The anatomy of a DQG certificate for quintet MnN, (10e, 9o)

The bond length is set to 1.55 Å. H is the Coulomb Hamiltonian of 10 electrons in the 9 natural orbitals of a ⁵B₂ CASSCF/cc-pVTZ solution, with 11 inner orbitals (7 a₁, 2 b₁, 2 b₂) kept full. This finite model is defined by its integrals in double precision, and its lower bounds say nothing about the continuum.

Orbitals (C2v labels; main atomic weights):
1 (b₁): π; N 2p 75%, Mn 3d 22%
2 (a₁): σ; N 2p 52%, Mn 3d 44%
3 (b₂): π; Mn 3d 51%, N 2p 48%
4 (b₁): π*; Mn 3d 77%, N 2p 19%
5 (a₁): σ on Mn; Mn 4s 73%, Mn 3d 17%
6 (a₂), 7 (a₁): Mn 3dδ
8 (b₂): π*; N 2p 50%, Mn 3d 49%
9 (a₁): σ*; N 2p 46%, Mn 3d 41%

The determinant Φ with occupations |222111100⟩ and unpaired spins up lies at −1204.0007 hartree. E is H's lowest quintet eigenvalue, in millihartree (mEh) from there, and −E will be called the correlation energy. Which spin and symmetry blocks of the D, Q and G conditions carry the lower bound, and which squares hold its slack?

Energy bounds are rounded outwards (lower ones down, upper ones up). The gaps and percentages that follow come from the printed numbers, except the channels' shares in Φ and Ψ, which are rounded to add up to 100%.

⟨H⟩ is linear in the one- and two-electron density matrices (the moments), so its minimum under conditions that every state obeys is a lower bound, here certified in interval arithmetic. The minimizing moments are called the optimum. With annihilators a, occupations n = a†a and their total N, ⟨B†B⟩ ≥ 0 for any linear combination B of monomials aa (D), a†a† (Q) or a†a (G). For aaa (T1) or a†aa (T2), the three-electron terms cancel in ⟨B†B + BB†⟩ ≥ 0. T2′ is ⟨B†B + CC†⟩ ≥ 0, where C is of type a†aa and B adds single annihilators to it. The moments are averaged over the quintet (Φ's and Ψ's below, too), and obey the sum rules ⟨S²⟩ = 6 and ⟨X(N − 10)⟩ = 0 for X = 1 or a†a. So the 10 electrons form 12 singlet and 33 triplet pairs, and the 8 holes 7 and 21. The singlet operators are P(p,q) = (a_p↑a_q↓ + a_q↑a_p↓)/√2, P(p,p) = a_p↑a_p↓ and C(p,q) = (a†_p↑a_q↑ + a†_p↓a_q↓)/√2, and the triplets are represented by R(p,q) = a_p↑a_q↑ and M(p,q) = a†_p↑a_q↓. Each condition thus splits into a singlet and a triplet channel, which are matrices with a row for each operator.

Full CI (670 ⁵B₂ functions) gives a state Ψ with the leading weights |222111100⟩ 0.714, |221111110⟩ 0.070, |220111120⟩ 0.050, |212111101⟩ 0.040, |211111111⟩ 0.035, |202111102⟩ 0.027 and occupations 1.962, 1.803, 1.729, 1.035, 1.004, 1.000, 1.000, 0.274, 0.194. Another quintet lies only about 30 mEh higher, so an optimum may resemble a mixture of states more than Ψ. Ψ proves E ≤ −241.01 and is numerically exact, so a lower bound's gap to that is its own slack. DQG gives E ≥ −296.6 in 0.3 s, a gap of 55.59 mEh, or 23% of the correlation energy.

The multipliers found write H − L = Σ w B†B, with L the bound and w ≥ 0 in mEh, up to the sum rules and the spin average. So in Φ the squares add up to −L = 296.6 mEh. These are the largest, with the leading terms of each normalized B (all such details are uncertified).
block | terms of B that annihilate Φ | its other terms | w | ⟨B†B⟩ in Φ | product
G singlet A₁ | 0.49 C(2,9) + 0.44 C(3,8) − 0.32 C(1,4) + … | 0.30 C(6,6) + 0.28 C(7,7) + 0.27 C(8,3) − 0.25 C(1,1) + 0.23 C(9,2) + … | 1498 | 0.15 | 225
Q singlet A₁ | 0.72 P†(1,1) + 0.45 P†(3,3) + 0.28 P†(2,2) + … | 0.20 P†(8,8) + 0.13 P†(9,9) + 0.04 P†(5,9) + … | 163 | 0.058 | 9.45
G triplet A₁ | 0.72 M(2,9) + 0.35 M(3,3) + 0.32 M(2,2) + … | −0.18 M(9,2) − 0.10 M(5,5) − 0.08 M(8,3) − 0.06 M(7,7) − 0.05 M(6,6) + … | 168 | 0.049 | 8.23
G singlet A₂ | 0.48 C(6,9) − 0.44 C(4,8) + 0.42 C(2,6) + … | 0.21 C(6,2) + 0.18 C(9,6) − 0.16 C(4,3) − 0.14 C(8,4) + … | 121 | 0.062 | 7.50
That is 84% of the sum.

In Ψ they add up to the gap, and the bound would be exact if every B annihilated Ψ. These are the largest there.
block | terms of B that annihilate Φ | its other terms | w | ⟨B†B⟩ in Ψ | product
G singlet A₁ | 0.49 C(2,9) + 0.44 C(3,8) − 0.32 C(1,4) + … | 0.30 C(6,6) + 0.28 C(7,7) + 0.27 C(8,3) − 0.25 C(1,1) + 0.23 C(9,2) + … | 1498 | 0.0072 | 10.8
Q triplet A₁ | 0.66 R†(3,8) + 0.64 R†(2,9) − 0.39 R†(1,4) + … | 0.01 R†(5,9) + … | 198 | 0.020 | 3.96
G singlet A₁ | 0.47 C(7,9) − 0.43 C(3,8) + 0.41 C(2,7) + … | 0.30 C(4,4) + 0.21 C(7,2) − 0.19 C(3,3) + 0.17 C(9,7) − 0.12 C(5,5) + … | 119 | 0.023 | 2.74
G triplet A₁ | 0.56 M(2,9) − 0.45 M(3,3) − 0.45 M(1,1) + … | 0.13 M(4,1) − 0.11 M(9,2) − 0.11 M(6,6) − 0.10 M(7,7) − 0.04 M(5,2) + … | 89.2 | 0.030 | 2.68
That is 36% of the sum.

Each channel's share of those two sums, over all its squares before rounding, and the bound without it:
channel | rows | in Φ | in Ψ | E ≥ without it | factor on the gap
D singlet | 45 | 2% | 4% | −301.4 | ×1.09
D triplet | 36 | < 1% | < 1% | −296.6 | ×1.00
Q singlet | 45 | 8% | 9% | −319.8 | ×1.42
Q triplet | 36 | < 1% | 9% | −299.8 | ×1.06
G singlet | 81 | 86% | 65% | −2682 | ×43.9
G triplet | 81 | 4% | 13% | −305.7 | ×1.16

Without the G singlet, the optimum violates G, for example on orbitals 2 [σ], 5 [σ on Mn] and 9 [σ*]. Take B₁ = a†₅↑a₂↑ and B₂ = a†₅↑a₉↑.
rounded mean of | Ψ | optimum
B₁†B₁ = n₂↑(1−n₅↑) = n₂↑ − n₂↑n₅↑ | 0.453 | 0.166
B₂†B₂ = (1−n₅↑)n₉↑ = n₉↑ − n₅↑n₉↑ | 0.048 | 0.055
B₁†B₂ = (1 − n₅↑)a†₂↑a₉↑ | −0.036 | −0.331
In the last column the cross term's size exceeds the Cauchy–Schwarz limit √(0.166×0.055) = 0.096. For B = B₁ + B₂, ⟨B†B⟩ = 0.166 + 0.055 − 2×0.331 = −0.441, against 0.429 in Ψ.

Without the Q singlet, the optimum violates Q, for example on orbitals 1 [π] and 4 [π*]. Take B₁ = a†₄↑a†₄↓ and B₂ = a†₁↑a†₁↓.
rounded mean of | Ψ | optimum
B₁†B₁ = (1−n₄↑)(1−n₄↓) = 1 − n₄↑ − n₄↓ + n₄↑n₄↓ | 0.001 | 0.365
B₂†B₂ = (1−n₁↑)(1−n₁↓) = 1 − n₁↑ − n₁↓ + n₁↑n₁↓ | 0.001 | −0.024
B₁†B₂ = a₄↓a₄↑a†₁↑a†₁↓ = a†₁↑a†₁↓a₄↓a₄↑ | 0.000 | −0.171
The last column's −0.024 for B₂ is already impossible, and the cross term makes it worse. For B = B₁ + 2B₂, ⟨B†B⟩ = 0.365 − 4×0.024 − 4×0.171 = −0.415, against 0.005 in Ψ.

Without the G triplet, the optimum violates G, for example on orbitals 2 [σ] and 9 [σ*]. Take B₁ = a†₂↑a₂↓ and B₂ = a†₉↑a₉↓.
rounded mean of | Ψ | optimum
B₁†B₁ = (1−n₂↑)n₂↓ = n₂↓ − n₂↑n₂↓ | 0.050 | 0.017
B₂†B₂ = (1−n₉↑)n₉↓ = n₉↓ − n₉↑n₉↓ | 0.051 | 0.002
B₁†B₂ = a†₂↓a₂↑a†₉↑a₉↓ = a†₂↓a†₉↑a₉↓a₂↑ | −0.008 | −0.041
In the last column the cross term's size exceeds the Cauchy–Schwarz limit √(0.017×0.002) = 0.006. For B = B₁ + B₂, ⟨B†B⟩ = 0.017 + 0.002 − 2×0.041 = −0.063, against 0.085 in Ψ.

Without the D singlet, the optimum violates D, for example on orbitals 4, 8 [π*]. Take B₁ = a₈↓a₈↑ and B₂ = a₄↓a₄↑.
rounded mean of | Ψ | optimum
B₁†B₁ = n₈↑n₈↓ | 0.071 | −0.012
B₂†B₂ = n₄↑n₄↓ | 0.036 | −0.014
B₁†B₂ = a†₈↑a†₈↓a₄↓a₄↑ | 0.000 | −0.053
The last column's −0.014 for B₂ is already impossible, and the cross term makes it worse. For B = B₁ + B₂, ⟨B†B⟩ = −0.012 − 0.014 − 2×0.053 = −0.132, against 0.107 in Ψ.

Without the Q triplet, the optimum violates Q, for example on orbitals 3 [π] and 8 [π*]. For B = a†₃↑a†₈↑, B†B = (1−n₃↑)(1−n₈↑) = 1 − n₃↑ − n₈↑ + n₃↑n₈↑ has the mean 0.032 in Ψ, but −0.018 in that optimum.

Dropping a single symmetry block of G gives these lower bounds, and factors on the gap.
symmetry | rows | singlet | triplet
A₁ | 25 | −2674 (×43.8) | −305.7 (×1.16)
A₂ | 16 | −315.5 (×1.34) | −296.6 (×1.00)
B₁ | 20 | −320.0 (×1.42) | −296.7 (×1.00)
B₂ | 20 | −321.8 (×1.45) | −296.6 (×1.00)

Adding three-index channels to DQG, one at a time:
added | rows | E ≥ | gap closed | seconds
T1 doublet | 240 | −269.5 | 49% | 0.6
T1 quartet | 84 | −296.1 | 0.9% | 0.3
T2′ doublet | 738 | −250.57 | 83% | 3.5
T2′ quartet | 324 | −287.3 | 17% | 0.7
all four | 1386 | −249.91 | 84% | 4.8